One proton and four neutrons in the 0f7/2 shell with a schematic force: bounds on the lowest T = 3/2 level

One proton and four neutrons occupy one j = 7/2 orbit, a finite basis of 16 states. In MeV,
H = −3 n₀ + 2 n₁ + 3 n₃ − n₄ − n₆ + 3 n₇,
where n_J counts the pairs of angular momentum J = 0, …, 7 (isospin 1 for even J, 0 for odd). Bound E, the lowest of the 45 levels with isospin T = 3/2 and any total spin I.

Bounds are rounded outwards (lower ones down, upper ones up). Gaps and percentages come from the printed numbers.

⟨H⟩ depends only on the mean n_J ≥ 0, so minimizing it under any conditions that every state obeys bounds E from below. There are 5·4/2 = 10 pairs, so E ≥ 10·(−3) = −30. Written as a sum over pairs, T² fixes Y = n₀ + n₂ + n₄ + n₆ at T(T + 1)/2 + 3·5·3/8 = 15/2. These sum rules give −22.50, at n₀ = 15/2 and n₅ = 5/2.

The square of the rank-k multipole operator (k = 1, …, 7) can't be negative. Recoupled into pairs, it is G_k = 5 + 2 Σ R_k(J) n_J ≥ 0, with R_k(J) = −8(−1)^J{7/2 7/2 J; 7/2 7/2 k} (a 6j symbol). The isovector one (k ≥ 1) is G′_k = 15 + 2 (Σ_(J even) − 3 Σ_(J odd)) R_k(J) n_J ≥ 0. The SO(5) quasi-spin Casimir gives n₀ = [(5 − v)(17 − v)/4 + t(t + 1) − 15/4]/8 at seniority v and reduced isospin t. State counting allows (v, t) = (1, 1/2), (3, 3/2), (3, 1/2) and (5, 3/2), with n₀ = 13/8, 7/8, 1/2 and 0, so n₀ ≤ 13/8.

Of these 15 inequalities the minimum violates seven. Each step imposes the violated one that raises the bound most. Only the closest runners-up are named, and bounds come from the unrounded minima.
1. Imposing n₀ ≤ 13/8 gives E ≥ −10.75, at n₀ = 13/8, n₄ = 47/8 and n₅ = 5/2. In its place, G₇ (which was −9.9) would give −12.56, G₅ (which was −8.2) would give −14.45 and G₁ (which was −10) would give −14.83.
2. G₁ = 5 − (126 n₀ + 118 n₁ + 102 n₂ + 78 n₃ + 46 n₄ + 6 n₅ − 42 n₆ − 98 n₇)/63 is −25/9 there. Imposing G₁ ≥ 0 gains nothing, but moves the minimum to n₀ = 13/8, n₄ = 171/44, n₅ = 5/2 and n₆ = 175/88.
3. G₅ = 5 − (6006 n₀ + 286 n₁ − 3146 n₂ + 78 n₃ + 2678 n₄ − 2178 n₅ + 742 n₆ − 98 n₇)/3003 is −13/33 there. Imposing G₅ ≥ 0 gains nothing, but moves the minimum to n₀ = 13/8, n₄ ≈ 3.28, n₅ = 5/2 and n₆ ≈ 2.60.
Now all 15 hold, and G₁ is no longer tight. The linear program's multipliers give a certificate, in which no term after the first is negative in this sector. Using Σ n_J = 10,
H = −10.75 + 2 n₁ + n₂ + 3 n₃ + 3 n₇ + 2 (13/8 − n₀) − (Y − 15/2) ≥ −10.75.
Leaving out one group at a time, the linear program falls to −11.52 without seniority, and can spare the G′_k, the even-rank G_k or the odd-rank G_k.

Trial states in this sector bound E from above. The one of seniority 1, with n_J ≈ 1.63, 0.21, 1.09, 0.49, 1.96, 0.76, 2.83, 1.04, gives E ≤ −4.66. The best T = 3/2 vector in 51 determinants (40 ms), with n_J ≈ 1.24, 0.08, 1.13, 0.31, 2.30, 1.60, 2.83, 0.51, gives E ≤ −6.22. The best vector's excess of 4.53 MeV over −10.75 comes from the certificate's terms (multiplier times value in the unrounded state), led by 3·0.510 for n₇ (34%), 1·1.13 for n₂ (25%), 3·0.312 for n₃ (21%), 2·0.385 for (13/8 − n₀) (17%) and 2·0.0771 for n₁ (3%).

For O of the form a†a†a† (T1) or a†a†a (T2), the three-body terms of O†O + OO† ≥ 0 cancel, which leaves 37 matrix conditions on the n_J, of size ≤ 8. Step 3 violates eight, above all T2 at rank 11/2 and isospin 1/2. That one implies −47 n₀ + 70 n₁ + 130 n₂ + 41 n₃ − 40 n₄ + 27 n₅ + 11 n₆ + 57 n₇ ≥ 0, where step 3 has −111, and this cut alone gives −10.33. With all 37, a minimum (uncertified) has n_J ≈ 1.43, 0.00, 0.99, 0.03, 2.66, 2.42, 2.42, 0.05.
conditions | E ≥ | gap | time
sum rules | −22.50 | 360% | <1 ms
linear program | −10.75 | 100% | 2 ms
+ T1 | −10.75 | 100% | 30 ms
+ T2 | −9.14 | 65% | 80 ms
Gaps to the upper bound are shares of the 4.52 MeV of binding below −1.70, the mean energy of all T = 3/2 states. So −9.14 ≤ E ≤ −6.22 MeV, with the lower bound from the T2 row, whose own certificate isn't printed.

At fixed I, Σ J(J + 1) n_J is fixed too, and each spin gets its own two lower bounds and upper bound. Here are eight of them.
I | levels | linear program | + T1, T2 | E ≤
1/2 | 2 | −7.70 | −7.01 | −3.89
3/2 | 4 | −9.08 | −8.22 | −4.69
5/2 | 5 | −9.08 | −8.25 | −5.87
7/2 | 6 | −10.75 | −8.55 | −6.22
9/2 | 6 | −9.08 | −7.85 | −4.39
11/2 | 6 | −9.08 | −7.46 | −5.48
13/2 | 5 | −7.70 | −6.48 | −3.86
15/2 | 4 | −9.08 | −6.36 | −4.11
The lowest T = 3/2 level lies at or below −6.22. Run on all 12 possible spins, listed or not, the linear program leaves I ≤ 19/2 for it, the least bound among the rest being −4.72 at I = 21/2. Adding T1 and T2 leaves I ≤ 15/2, the least bound among the rest being −5.41 at I = 17/2. The least of all the spins' bounds, at I = 7/2, sharpens the result to E ≥ −8.55 MeV.